Building Bazley's bound for ¹Σ⁺, ³Σ⁺ and ³Π in two electrons on three charges 5/4 (line with spacings R and 5R/4, R = 1.25 bohr)

Two electrons move in the continuum around fixed point charges: X(1), X(2) and X(3) lie on a line in that order, with spacings R and 5R/4, where R = 1.25. In atomic units Ĥ = h₁ + h₂ + 1/r₁₂, with h = −∇²/2 − (5/4)/r_X(1) − (5/4)/r_X(2) − (5/4)/r_X(3). Energies omit the Coulomb energy among the centres, (25/16)/1.25 + (25/16)/1.5625 + (25/16)/2.8125 ≈ 2.806. The point group is C∞v, of whose rotations about the z axis only multiples of 45° are used to sort the states. In each of the sectors ¹Σ⁺ (totally symmetric), ³Σ⁺ and ³Π (transforming like x), the levels are E₀ ≤ E₁ ≤ …, with each multiplet counted once. Which configurations carry the lower bound on E₀?

Bounds are rounded outwards (lower ones down, upper ones up). Gaps and percentages come from the printed numbers.

The states of h below −0.336 are counted by the eigenvalues above 1 of its Birman–Schwinger kernel. Expanding that in 1518 Sturmians, with a bound on the rest, shows that eigenvalue number 31 is at most 0.958, so there are only 30: 10×σ + 6×π + 3×δ + φ. Gaussian orbitals |i⟩ approximate those, and 5×σ + 3×π + δ more, marked °, allow for correlation. Bounds on their residuals prove h ≥ Σ eᵢ|i⟩⟨i| − 0.336(1 − P), where P projects on all 43. These are the main ones used below, with their radius about the centre of charge, their mean inverse distance from each kind of centre (which shows where they sit) and their e:

orbital | √⟨r²⟩ | ⟨1/r_X(1)⟩ | ⟨1/r_X(2)⟩ | ⟨1/r_X(3)⟩ | e
1σ | 1.19 | 0.95 | 1.34 | 0.66 | −2.5872
2σ | 1.72 | 0.83 | 0.69 | 1.06 | −1.9048
3σ | 2.17 | 0.74 | 0.85 | 0.68 | −1.2509
1π | 2.13 | 0.51 | 0.60 | 0.47 | −1.2136
4σ | 2.9 | 0.46 | 0.44 | 0.43 | −0.9236
2π | 3.1 | 0.40 | 0.40 | 0.41 | −0.7877
5σ | 3.9 | 0.35 | 0.34 | 0.39 | −0.7626
3π | 4.6 | 0.28 | 0.32 | 0.27 | −0.6141
9σ | 6.9 | 0.20 | 0.20 | 0.21 | −0.4241
6π | 7.8 | 0.17 | 0.19 | 0.17 | −0.3676
12σ° | 2.7 | 0.80 | 0.79 | 0.76 | −0.1432
13σ° | 3.5 | 0.83 | 0.53 | 0.89 | −0.0940
9π° | 3.8 | 0.50 | 0.79 | 0.44 | −0.0534

Without repulsion a configuration has its bare energy, the sum of its e. A state with an electron outside P is only known to lie above −2.5872 − 0.336 = −2.9232, a ceiling on every bound from these orbitals. Bazley's projection restores part of the repulsion: by Cauchy–Schwarz, 1/r₁₂ is at least the operator that is (Q r₁₂ Q)⁻¹ on a set Q of configurations and 0 elsewhere, so that replacement lowers every level. A bound is set either by an eigenvalue of the matrix inside Q or by something left outside. Q starts from the lowest configuration. Each later step adds the lowest one outside if that holds the bound down, and otherwise the one that gains most at that step. The first few give a certificate: with their bare energies D on a diagonal and a rounded matrix M ≥ Q r₁₂ Q, completing squares in D + M⁻¹ − x leaves as many negative ones as there are eigenvalues below x. That is done with the exact M⁻¹ and shown rounded, without terms under 0.0005, and rounding M and x can leave it a little below the table's row for the same configurations. The conclusions use each table's last row, and not these short certificates.

¹Σ⁺ has 15·16/2 (σ⊗σ) + 9·10/2 (π⊗π) + 4·5/2 (δ⊗δ) + 1·2/2 (φ⊗φ) = 176 configurations. From above, 256 correlated Gaussians give −4.3890, which leaves 0.7854 to recover from bare (1σ)².

added to Q | its bare energy | bound set by | E₀ ≥ | recovered
(1σ)² | −2.5872 − 2.5872 = −5.1744 | Q's matrix | −4.5019 | 85.6%
1σ 3σ | −2.5872 − 1.2509 = −3.8381 | 1σ 2σ | −4.4920 | 86.9%
1σ 2σ | −2.5872 − 1.9048 = −4.4920 | Q's matrix | −4.4813 | 88.2%
(2σ)² | −1.9048 − 1.9048 = −3.8096 | Q's matrix | −4.4706 | 89.6%
(1π)² | −1.2136 − 1.2136 = −2.4272 | Q's matrix | −4.4655 | 90.3%
(3σ)² | −1.2509 − 1.2509 = −2.5018 | Q's matrix | −4.4620 | 90.7%
1σ 4σ | −2.5872 − 0.9236 = −3.5108 | Q's matrix | −4.4587 | 91.1%
all 176 |  | Q's matrix | −4.4157 | 96.6%

For the first three, with x = −4.483:

rows of M | rows of M⁻¹, to four decimals | diagonal of D + M⁻¹ − x
1.488  −0.405  0.131 | 0.7111  0.1308  −0.0398 | 0.0197
−0.405  2.135  −0.221 | 0.1308  0.4992  0.0578 | 1.1441
0.131  −0.221  1.613 | −0.0398  0.0578  0.6311 | 0.6221

The quadratic form is about 1.144(v₂ + 0.114v₁ + 0.050v₃)² + 0.619(v₃ − 0.075v₁)² + 0.0013v₁². Outside Q nothing is below (2σ)² at −3.8096, so E₀ ≥ −4.483, against the table's −4.4813.

³Σ⁺ has 15·14/2 (σ⊗σ) + 9·8/2 (π⊗π) + 4·3/2 (δ⊗δ) = 147 configurations. From above, 256 correlated Gaussians give −4.0125, which leaves 0.4795 to recover from bare 1σ 2σ.

added to Q | its bare energy | bound set by | E₀ ≥ | recovered
1σ 2σ | −2.5872 − 1.9048 = −4.4920 | Q's matrix | −4.0564 | 90.8%
2σ 3σ | −1.9048 − 1.2509 = −3.1557 | Q's matrix | −4.0383 | 94.6%
1σ 5σ | −2.5872 − 0.7626 = −3.3498 | Q's matrix | −4.0352 | 95.3%
1σ 13σ° | −2.5872 − 0.0940 = −2.6812 | Q's matrix | −4.0338 | 95.6%
1σ 9σ | −2.5872 − 0.4241 = −3.0113 | Q's matrix | −4.0323 | 95.9%
1σ 12σ° | −2.5872 − 0.1432 = −2.7304 | Q's matrix | −4.0309 | 96.2%
3σ 5σ | −1.2509 − 0.7626 = −2.0135 | Q's matrix | −4.0296 | 96.4%
all 147 |  | Q's matrix | −4.0177 | 98.9%

For the first three, with x = −4.04:

rows of M | rows of M⁻¹, to four decimals | diagonal of D + M⁻¹ − x
2.31  −0.61  −0.31 | 0.4613  0.0914  0.0319 | 0.0093
−0.61  3.00  0.23 | 0.0914  0.3530  −0.0138 | 1.2373
−0.31  0.23  3.82 | 0.0319  −0.0138  0.2652 | 0.9554

The quadratic form is about 1.237(v₂ + 0.074v₁ − 0.011v₃)² + 0.955(v₃ + 0.035v₁)² + 0.0014v₁². Outside Q nothing is below 1σ 3σ at −3.8381, so E₀ ≥ −4.04, against the table's −4.0352.

³Π has 15·9 (σ⊗π) + 9·4 (π⊗δ) + 4·1 (δ⊗φ) = 175 configurations. From above, 256 correlated Gaussians give −3.3435, which leaves 0.4573 to recover from bare 1σ 1π.

added to Q | its bare energy | bound set by | E₀ ≥ | recovered
1σ 1π | −2.5872 − 1.2136 = −3.8008 | Q's matrix | −3.3812 | 91.8%
1σ 3π | −2.5872 − 0.6141 = −3.2013 | Q's matrix | −3.3761 | 92.9%
1π 4σ | −1.2136 − 0.9236 = −2.1372 | 1σ 2π | −3.3749 | 93.1%
1σ 2π | −2.5872 − 0.7877 = −3.3749 | Q's matrix | −3.3729 | 93.6%
2σ 2π | −1.9048 − 0.7877 = −2.6925 | Q's matrix | −3.3696 | 94.3%
1σ 9π° | −2.5872 − 0.0534 = −2.6406 | Q's matrix | −3.3673 | 94.8%
1σ 6π | −2.5872 − 0.3676 = −2.9548 | Q's matrix | −3.3649 | 95.3%
all 175 |  | Q's matrix | −3.3483 | 99.0%

For the first three, with x = −3.375:

rows of M | rows of M⁻¹, to four decimals | diagonal of D + M⁻¹ − x
2.39  −0.54  −0.29 | 0.4341  0.0521  0.0319 | 0.0083
−0.54  4.42  0.13 | 0.0521  0.2327  −0.0041 | 0.4064
−0.29  0.13  3.73 | 0.0319  −0.0041  0.2707 | 1.5085

The quadratic form is about 1.509(v₃ + 0.021v₁ − 0.003v₂)² + 0.406(v₂ + 0.128v₁)² + 0.0009v₁². Outside Q nothing is below 1σ 2π at −3.3749, so E₀ ≥ −3.375, against the table's −3.3749.

Taking out of the full Q every configuration with an orbital of one symmetry lowers the bounds by:

orbitals | ¹Σ⁺ | ³Σ⁺ | ³Π
σ | 0.7587 (to bare (1σ)²) | 0.4743 (to bare 1σ 2σ) | 0.4525 (to bare 1σ 1π)
π | 0.0175 | 0.0035 | 0.4525 (to bare 1σ 1π)
δ | 0.0005 | under 0.0001 | 0.0046
φ | under 0.0001 | unused | under 0.0001

The full bounds took 25 s. In the vector that attains each (uncertified), the slack comes from the projected repulsion and from replacing h by e. Those two parts reach from the unrounded bound up to that vector's own true energy, and so need not add up to the gap to the Gaussians' upper bound. That gap is also given relative to the ionization energy (the ion's ground energy, from a separate trial function, less this level's upper bound: −2.586 + 4.389 = 1.803 for ¹Σ⁺, −2.586 + 4.012 = 1.426 for ³Σ⁺, −2.586 + 3.343 = 0.757 for ³Π).

sector | leading weights | true − projected repulsion | ⟨h₁ + h₂⟩ − bare | gap
¹Σ⁺ | (1σ)² 0.947, 1σ 3σ 0.020, (2σ)² 0.013 | 0.7141 − 0.6851 = 0.0290 | 0.0033 | 0.0267 (1.5%)
³Σ⁺ | 1σ 2σ 0.985, 2σ 3σ 0.0085, 1σ 5σ 0.0026 | 0.4578 − 0.4546 = 0.0032 | 0.0025 | 0.0052 (0.36%)
³Π | 1σ 1π 0.958, 1σ 3π 0.030 | 0.4246 − 0.4209 = 0.0037 | 0.0023 | 0.0048 (0.63%)